Quantum bond vibrations in an acyclic C₁₃H₁₅⁻ skeleton

In a Su–Schrieffer–Heeger model without Coulomb terms, 14 π electrons in all, each of spin ½, move on 13 carbon atoms, bonded along 1–2–3–4–5–6–7–8–9–10–11, 2–13, 5–12. The one-electron matrix h has −t on each of the 12 bonds, and each t is the coordinate of its own untruncated oscillator, with the potential (t − 1)²/κ and the quantum ω. In units of an unstrained bond's hopping, κ = 0.5 and ω = 0.1. Enclose the ground energy E, counted from the free oscillators' zero-point energy.

Bounds are rounded outwards (lower ones down, upper ones up), and both terms of a bond's energy are rounded so as to lower it. The tables' gaps come from the printed numbers.

At t = 1, det(x + h) = x(x² − x − 1)(x² + x − 1)(x⁸ − 9x⁶ + 25x⁴ − 21x² + 2). The occupied Hückel levels are −2.068, −1.821, −1.618, −1.138, −0.618, −0.330, 0, which before rounding give −15.188. A Lewis structure that doubles 2–13, 3–4, 5–12, 6–7, 8–9, 10–11, at t = 1.5, gives E ≤ −6·2.5 = −15.

At any geometry the electrons' energy is at least −tr|X| + μ, with X = h − μ, and tr|X| ≤ tr(A + XA⁻¹X)/2 for every matrix A > 0. That is quadratic in the t's, so H lies above a set of softened harmonic oscillators. For μ = 0 and a diagonal A, each atom adds −A/2. A bond gains −ct², with c the mean of 1/A on its two atoms, and its ground energy is −c/(1 − κc) + (ω/2)(√(1 − κc) − 1).
A = 1.9, as in McClelland's bound, gives E ≥ −13·0.95 − 12(0.7143 + 0.0071) = −21.0068. Better, take A = 1.4 on the four atoms with one bond, 1.9 on the seven atoms with two bonds and 2.4 on the two atoms with three bonds:
one bond of type 1–2: c = 165/266, 1 − κc = 367/532, energy −0.8992 − 0.0085
three bonds of type 1–3: c = 95/168, 1 − κc = 241/336, energy −0.7884 − 0.0077
five bonds of type 2–2: c = 10/19, 1 − κc = 14/19, energy −0.7143 − 0.0071
three bonds of type 2–3: c = 215/456, 1 − κc = 697/912, energy −0.617 − 0.0063
So E ≥ −(4·1.4 + 7·1.9 + 2·2.4)/2 − 1·0.9077 − 3·0.7961 − 5·0.7214 − 3·0.6233 = −20.6229.

From above, relaxing the bonds to t = 1 + κp, with p the bond order, moves the levels to −2.67, −2.39, −2.11, −1.55, −0.94, −0.57, 0, at an elastic cost of 2.655. From the unrounded levels, that determinant gives E ≤ −17.795, and mixing in states with one phonon and one electron–hole pair gives E ≤ −17.824 (20 ms). The unrounded levels' HOMO–LUMO gap goes from 0.330 to 0.567. The tables give upper minus lower bound relative to the upper bound's gain over Hückel, here 2.636. The choice A = |X|, with μ at the Fermi level, makes the inequality exact at one geometry. At the relaxed one its diagonal is 1.02, 2.17, 1.67, 1.69, 2.10, 1.64, 1.72, 1.71, 1.67, 1.82, 1.31, 1.19, 1.02. The first two rows are worked above, and the last bound is a separate certificate with a full matrix A.
A | E ≥ | gap
a number | −21.0068 | 121%
by number of bonds | −20.6229 | 106%
|X| with every t ≈ 1.32 | no bound: the oscillators are unstable | undefined
|X| at the relaxed geometry | no bound: the oscillators are unstable | undefined
optimized (30 ms) | −17.969 | 5.5%

The optimized A leaves frequencies of 0.36, 0.60, 0.62, 0.66, 0.72, 0.73, 0.77, 0.81, 0.83, 0.86, 0.87, 0.88 times ω. Against the determinant it loses 0.174, 4.8% of that in the potential's minimum and 95.2% in zero-point energy, while the phonon admixture gains 0.029. Uncertified:
bonds | Hückel p | relaxed t | mean t in the lower bound
1–2, 2–13 | 0.65 | 1.33 | 1.33
2–3 | 0.40 | 1.17 | 1.18
3–4 | 0.83 | 1.44 | 1.43
4–5 | 0.42 | 1.18 | 1.19
5–6 | 0.45 | 1.20 | 1.20
5–12 | 0.78 | 1.42 | 1.41
6–7 | 0.77 | 1.41 | 1.40
7–8 | 0.52 | 1.23 | 1.24
8–9 | 0.76 | 1.41 | 1.40
9–10 | 0.49 | 1.21 | 1.22
10–11 | 0.86 | 1.45 | 1.44

one change | range of relaxed t | E ≥, relaxed A | E ≥, optimized A | E ≤ | gap
ω = 0.03 | as above | unstable | −17.850 | −17.804 | 1.8%
ω = 0.3 | as above | unstable | −18.279 | −17.873 | 15%
ω = 0.5 | as above | unstable | −18.564 | −17.915 | 24%
ω = 1 | as above | unstable | −19.214 | −17.999 | 43%
κ = 0.1 | 1.04 to 1.09 | −15.744 | −15.743 | −15.708 | 6.7%
κ = 0.2 | 1.08 to 1.18 | −16.300 | −16.298 | −16.233 | 6.2%
κ = 0.3 | 1.11 to 1.27 | −16.858 | −16.854 | −16.760 | 6.0%
κ = 1.2 | 1.34 to 2.13 | unstable | −21.945 | −21.640 | 4.7%
κ = 1.5 | 1.40 to 2.43 | unstable | −23.689 | −23.313 | 4.6%